Width of the first band of the optical superlattice −2.5 cos 2x − 6 cos 4x

An atom on the infinite line has H = −d²/dx² + V with V = −2.5 cos 2x − 6 cos 4x, of period π, in recoil units. Bound the width of band 1, counting the lowest as 1.

Bounds are rounded outwards (lower ones down, upper ones up). Percentages, and bounds on the width for this V, come from the printed numbers.

V is even, so by Floquet theory gap n lies between the levels aₙ and bₙ that grow out of cos nx and sin nx. Band 1 runs from a₀ to min(a₁, b₁), and bounding all three as below shows that these are a₀ and a₁. Adding the amplitudes gives V ≥ v = −8.5.

a₀ is the lowest level among 1, cos 2x, cos 4x, …, where
V × 1 = −2.5 cos 2x − 6 cos 4x
V cos 2x = −1.25 − 3 cos 2x − 1.25 cos 4x − 3 cos 6x
V cos 4x = −3 − 1.25 cos 2x − 1.25 cos 6x − 3 cos 8x
V cos 6x = −3 cos 2x − 1.25 cos 4x − 1.25 cos 8x − 3 cos 10x
V cos 8x = −3 cos 4x − 1.25 cos 6x − 1.25 cos 10x − 3 cos 12x
Twice the mean of f(H − E)g, for f and g up to cos 8x, is the matrix

  [−2E, −2.5, −6, 0, 0]
  [−2.5, 1 − E, −1.25, −3, 0]
  [−6, −1.25, 16 − E, −1.25, −3]
  [0, −3, −1.25, 36 − E, −1.25]
  [0, 0, −3, −1.25, 64 − E]

At E = −2.40192 its pivots in Gaussian elimination (exact in sign) are 4.80, 2.10, 1.81, 3.05 and −0.0118. As one is negative, min–max gives a₀ < −2.40192. On the omitted waves H − E ≥ q² + v − E, where q ≥ 10 is the wave number. So the Schur complement is at least the matrix minus Σ uuᵀ/(q² + v − E), with u each wave's column of couplings. For the lower bound take E = −2.40223:

omitted | u | denominator
cos 10x | (0, 0, 0, −3, −1.25) | 100 − 8.5 + 2.40223 = 93.90223
cos 12x | (0, 0, 0, 0, −3) | 144 − 8.5 + 2.40223 = 137.90223

The entries that change are
(4, 4): 38.40223 − 9/93.90223 ≈ 38.306386
(4, 5): −1.25 − 3.75/93.90223 ≈ −1.289935
(5, 5): 66.40223 − 1.5625/93.90223 − 9/137.90223 ≈ 66.320327

The pivots become 4.80, 2.10, 1.81, 3.06 and 0.0627. As none is negative, a₀ ≥ −2.40223.

a₁ is the lowest level among cos x, cos 3x, cos 5x, …, where
V cos x = −1.25 cos x − 4.25 cos 3x − 3 cos 5x
V cos 3x = −4.25 cos x − 1.25 cos 5x − 3 cos 7x
V cos 5x = −3 cos x − 1.25 cos 3x − 1.25 cos 7x − 3 cos 9x
V cos 7x = −3 cos 3x − 1.25 cos 5x − 1.25 cos 9x − 3 cos 11x
V cos 9x = −3 cos 5x − 1.25 cos 7x − 1.25 cos 11x − 3 cos 13x
Up to cos 9x the matrix is

  [−0.25 − E, −4.25, −3, 0, 0]
  [−4.25, 9 − E, −1.25, −3, 0]
  [−3, −1.25, 25 − E, −1.25, −3]
  [0, −3, −1.25, 49 − E, −1.25]
  [0, 0, −3, −1.25, 81 − E]

At E = −2.3247 its pivots are 2.07, 2.62, 2.10, 2.89 and −0.316. As one is negative, a₁ < −2.3247. For the lower bound take E = −2.32477:

omitted | u | denominator
cos 11x | (0, 0, 0, −3, −1.25) | 121 − 8.5 + 2.32477 = 114.82477
cos 13x | (0, 0, 0, 0, −3) | 169 − 8.5 + 2.32477 = 162.82477

The entries that change are
(4, 4): 51.32477 − 9/114.82477 ≈ 51.246390
(4, 5): −1.25 − 3.75/114.82477 ≈ −1.282658
(5, 5): 83.32477 − 1.5625/114.82477 − 9/162.82477 ≈ 83.255888

The pivots become 2.07, 2.62, 2.10, 2.91 and 0.332. As none is negative, a₁ ≥ −2.32477.

So 0.07715 ≤ a₁ − a₀ ≤ 0.07753. With other numbers of waves in each sector:

waves | a₀ | a₁ | uncertainty/width | time
1 | [−5.4, 0.1] | [−4.4, −0.2] | 1.3×10⁴% | 2 ms
2 | [−3.2, −1.3] | [−2.50, −1.90] | 3228% | 2 ms
3 | [−2.43, −2.30] | [−2.331, −2.292] | 218% | 2 ms
4 | [−2.4035, −2.3935] | [−2.3250, −2.3228] | 16% | 2 ms
5 | [−2.40223, −2.40192] | [−2.324763, −2.324706] | 0.47% | 2 ms
6 | [−2.4021989, −2.4021893] | [−2.3247591, −2.3247576] | 0.014% | 2 ms
7 | [−2.40219831, −2.40219816] | [−2.32475900, −2.32475898] | 0.00022% | 2 ms

The width therefore lies in [0.07743916, 0.07743933], about 7.7% of the free value 1 − 0.

A band's Wannier function is centred on x = 0 if its two edges have the same parity, and on π/2 otherwise (Kohn, Zak). Certified with up to 24 waves, and rounded outwards:

band | bottom | top | centre
1 | a₀ ≥ −2.403 | a₁ ≤ −2.324 | 0
2 | b₁ ≥ 1.518 | a₂ ≤ 2.033 | π/2
3 | b₂ ≥ 6.487 | b₃ ≤ 8.967 | 0

Changing one amplitude:

amplitude of cos 4x | width of band 1
6 | [0.359, 0.360]
0 | [0.264, 0.265]
−3 | [0.154, 0.155]
−6 | [0.0774, 0.0775]
−12 | [0.0173, 0.0174]
−18 | [0.00416, 0.00417]